Testing the harmonic approximation for a well with an algebraic tail on the half-line

(a) A particle on the half-line x > 0, with ψ(0) = 0, has H = −d²/dx² + V with V = −12/(1 + x²) (ħ²/2m = 1). E₀ is its lowest energy. Let C be the estimate of E₀ from the harmonic approximation at the minimum of V. Prove or refute the claim E₀ ≥ C.
(b) As in (a), with V = −20/(1 + x²).
(c) As in (a), with V = −36/(1 + x²).

Bounds are rounded outwards (lower ones down, upper ones up), and in the proof C is rounded towards E₀. Gaps and percentages come from the rounded numbers as printed.

(a) Writing ψ = xf(x) makes f a radial function in 3 dimensions, with ∇²f = f″ + 2f′/x and weight x². Put y = 1/(1 + x²) ∈ (0, 1], so that y′ = −2xy², x² = 1/y − 1 and V = −12y.

V is least at x = 0, where V ≈ −12 + 12x², a 3-dimensional oscillator. So C = −12 + 3√12 = 6√3 − 12 > −1.608.

The state f = y^a has ⟨yⁿ⁺¹⟩/⟨yⁿ⟩ = (4a + 2n − 3)/(2(2a + n)), and kinetic energy 3a(4a − 3)/(2(2a + 1)). So ⟨H⟩ = 3a(4a − 3)/(2(2a + 1)) − 3(4a − 3)/a, which has a minimum near a = 1.84, and a = 2 gives E₀ ≤ 3 − 15/2 = −9/2 = −4.5. That is less than C, so the claim is false.

A valid lower bound. For real W(x), integrating ‖f′ + Wf‖² by parts gives H = A†A + U, with A = d/dx + W and U = V + div W − W², where div W = W′ + 2W/x. As A†A ≥ 0, E₀ ≥ inf U, and a number lies under U if the difference can be written with no negative term. With W = x(ay + by² + ky³), U = (−a² + a − 12)y + (a² − 2ab + 2a − b)y² + (2ab − 2ak − b² + 4b − 3k)y³ + (2ak + b² − 2bk + 6k)y⁴ + (2bk − k²)y⁵ + k²y⁶, and inf U is largest near a = 5.52, b = −5.56 and k = 2.59. For W = x(11y/2 − 11y²/2 + 5y³/2),
  div W = 11y/2 + 33y²/2 − 59y³/2 + 15y⁴ and W² = 121y/4 − 363y²/4 + 473y³/4 − 341y⁴/4 + 135y⁵/4 − 25y⁶/4
  U = −147y/4 + 429y²/4 − 591y³/4 + 401y⁴/4 − 135y⁵/4 + 25y⁶/4
  U + 239/50 = (y − 2/5)²[(y − 17/20)²[(25/4)(y − 29/20)² + 825/32] + 2(y − 231/320)² + 891/972800] + (5041/30400)(y − 294/355)² ≥ 0
so E₀ ≥ −239/50 = −4.78.

So −4.780 ≤ E₀ ≤ −4.500, a gap of 6.0% of the binding energy. Numerically (uncertified) E₀ ≈ −4.6780. On the same scale the lower bound misses it by 2.2%, and the upper by 3.8%. C ≈ −1.6077 lies above the numerical E₀ by 66% of that scale.

(b) Put y = 1/(1 + x²) ∈ (0, 1], so that y′ = −2xy², x² = 1/y − 1 and V = −20y.

V is least at x = 0, where V ≈ −20 + 20x², a 3-dimensional oscillator. So C = −20 + 3√20 = 6√5 − 20 > −6.59.

The state f = y^a has ⟨yⁿ⁺¹⟩/⟨yⁿ⟩ = (4a + 2n − 3)/(2(2a + n)), and kinetic energy 3a(4a − 3)/(2(2a + 1)). So ⟨H⟩ = 3a(4a − 3)/(2(2a + 1)) − 5(4a − 3)/a, which has a minimum near a = 2.33, and a = 5/2 gives E₀ ≤ 35/8 − 14 = −77/8 < −9.62. That is less than C, so the claim is false.

A valid lower bound. With W = x(ay + by²), U = (−a² + a − 20)y + (a² − 2ab + 2a − b)y² + (2ab − b² + 4b)y³ + b²y⁴, and inf U is largest near a = 5.57 and b = −2.26. For W = x(17y/3 − 7y²/3),
  div W = 17y/3 + 41y²/3 − 28y³/3 and W² = 289y/9 − 527y²/9 + 287y³/9 − 49y⁴/9
  U = −418y/9 + 650y²/9 − 371y³/9 + 49y⁴/9
  U + 121/12 = (y − 7/12)²[(1 − y)(1589/54 − 49y/9) + 43/216] + (1/16)(y − 1/6)² + 1/1152 + 35y/7776 ≥ 0
so E₀ ≥ −121/12 > −10.09.

So −10.09 ≤ E₀ ≤ −9.62, a gap of 4.8% of the binding energy. Numerically (uncertified) E₀ ≈ −9.788. On the same scale the lower bound misses it by 3.1%, and the upper by 1.7%. C ≈ −6.584 lies above the numerical E₀ by 33% of that scale.

(c) Put y = 1/(1 + x²) ∈ (0, 1], so that y′ = −2xy², x² = 1/y − 1 and V = −36y.

V is least at x = 0, where V ≈ −36 + 36x², a 3-dimensional oscillator. So C = −36 + 3·6 = −18.

The state f = y^a has ⟨yⁿ⁺¹⟩/⟨yⁿ⟩ = (4a + 2n − 3)/(2(2a + n)), and kinetic energy 3a(4a − 3)/(2(2a + 1)). So ⟨H⟩ = 3a(4a − 3)/(2(2a + 1)) − 9(4a − 3)/a, which has a minimum near a = 3.08, and a = 3 gives E₀ ≤ 81/14 − 27 = −297/14 < −21.21. That is less than C, so the claim is false.

A valid lower bound. With W = x(ay + by²), U = (−a² + a − 36)y + (a² − 2ab + 2a − b)y² + (2ab − b² + 4b)y³ + b²y⁴, and inf U is largest near a = 7.82 and b = −3.01. For W = x(8y − 16y²/5),
  div W = 8y + 96y²/5 − 64y³/5 and W² = 64y − 576y²/5 + 1536y³/25 − 256y⁴/25
  U = −92y + 672y²/5 − 1856y³/25 + 256y⁴/25
  U + 108/5 = (1 − y)[(y − 2/3)²(3176/75 − 256y/25) + 8(y − 44/75)² + 436/16875] ≥ 0
so E₀ ≥ −108/5 = −21.6.

So −21.60 ≤ E₀ ≤ −21.21, a gap of 2.7% of the zero-point energy (14.7). Numerically (uncertified) E₀ ≈ −21.330. On the same scale the lower bound misses it by 1.8%, and the upper by 0.82%. C = −18 lies above the numerical E₀ by 23% of that scale.